Bound states of a tree with four attractive vertices and three leads

The wires are AB, BC, BE, CD, DF, EH, FG, FI of length 1. Half-infinite leads start at A, B and F. A continuous ψ has the energy ∫ψ′² + Σαψ(vertex)², with α = −1 at F; α = −1/2 at C, E and I; α = 1 at A, B and D; α = 3 at G and H. Count the levels λ = −κ² below the continuum, and bound them.

Bounds on λ and κ are rounded outwards (lower ones down, upper ones up), and for the supersolution κ coth κℓ is rounded down and κ/sinh κℓ up. Percentages and factors come from the printed bounds, and are rounded up.

For given vertex values, named after the vertices, the least energy is approached with ψ linear on the wires and nearly constant on the leads:

2A² + 4B² + 3C²/2 + 3D² + 3E²/2 + 2F² + 4G² + 4H² + I²/2 − 2AB − 2BC − 2BE − 2CD − 2DF − 2EH − 2FG − 2FI
= 2(A − B/2)² + 4(G − F/4)² + 4(H − E/4)² + (5/4)(E − 4B/5)² + (27/10)(B − 10C/27)² + (61/54)(C − 54D/61)² + (129/61)(D − 61F/129)² + (659/516)(F − 516I/659)² − (373/1318)I².

With one negative square, there is exactly one negative level.

Cutting every wire at its midpoint lowers all levels, and forcing ψ = 0 at a vertex's neighbours raises the lowest. Either way, each attractive vertex is left at the centre of a star, whose κ solves one equation.

vertex | cut star | pinned star
C, E | κ[2 tanh(κ/2)] = 1/2, κ ≤ 0.723 | unbound: Σ1/ℓ = 2 ≥ 1/2
F | κ[1 + 3 tanh(κ/2)] = 1, κ ≤ 0.553 | unbound: Σ1/ℓ = 3 ≥ 1
I | κ[tanh(κ/2)] = 1/2, κ ≤ 1.044 | unbound: Σ1/ℓ = 1 ≥ 1/2

So λ₁ ≥ −1.09. No pinned star binds, though the network does.

For given vertex values, the least energy plus κ²∫ψ² is a quadratic form. Its matrix Q has the diagonal α + κ×(leads) + Σκ coth κℓ and the off-diagonals −κ/sinh κℓ. At κ = 0.35, (κ coth κℓ, κ/sinh κℓ) is (1.040, 0.980) for ℓ = 1. Rounded down and applied to (3, 6, 19, 24, 5, 55, 14, 2, 100), Q gives

A: 2.390×3 − 0.980×6 = 1.29
B: 4.470×6 − 0.980×(3 + 19 + 5) = 0.36
C: 1.580×19 − 0.980×(6 + 24) = 0.62
D: 3.080×24 − 0.980×(19 + 55) = 1.4
E: 1.580×5 − 0.980×(6 + 2) = 0.06
F: 2.470×55 − 0.980×(24 + 14 + 100) = 0.61
G: 4.040×14 − 0.980×55 = 2.66
H: 4.040×2 − 0.980×5 = 3.18
I: 0.540×100 − 0.980×55 = 0.1

Such a positive vector with no negative row (a supersolution) makes Q positive semidefinite, so λ₁ ≥ −0.1225. In general Q has one negative pivot for each level below −κ². Take the pivots from A to I.

At κ = 0.336 they are 2.37, 4.04, 1.34, 2.35, 1.28, 2.03, 3.56, 3.28, 0.00081, and at 0.335 the negative one is I's −0.00013, so −0.11290 ≤ λ₁ ≤ −0.11222.

Against that upper bound, κ² of the deepest cut star overstates the binding energy by at most a factor of 9.8, and the supersolution, with κ set just above the numerical ground state's, overstates it by at most 9.2%.

With R the inverse of the zero-energy form's matrix, changing one α by −1/Rᵥᵥ makes that form singular, and a level passes through zero.

vertex | α | Rᵥᵥ | the count becomes
A | 1 | 234/373 | 2 for α < −139/234 ≈ −0.594
B | 1 | 190/373 | 2 for α < −183/190 ≈ −0.963
C | −1/2 | 378/373 | 2 for α < −281/189 ≈ −1.49
D | 1 | 61/373 | 2 for α < −312/61 ≈ −5.11
E | −1/2 | 420/373 | 2 for α < −583/420 ≈ −1.39
F | −1 | −516/373 | 0 for α ≥ −143/516 ≈ −0.277
G | 3 | 61/373 | 2 for α < −190/61 ≈ −3.11
H | 3 | 239/746 | 2 for α < −29/239 ≈ −0.121
I | −1/2 | −1318/373 | 0 for α ≥ −143/659 ≈ −0.217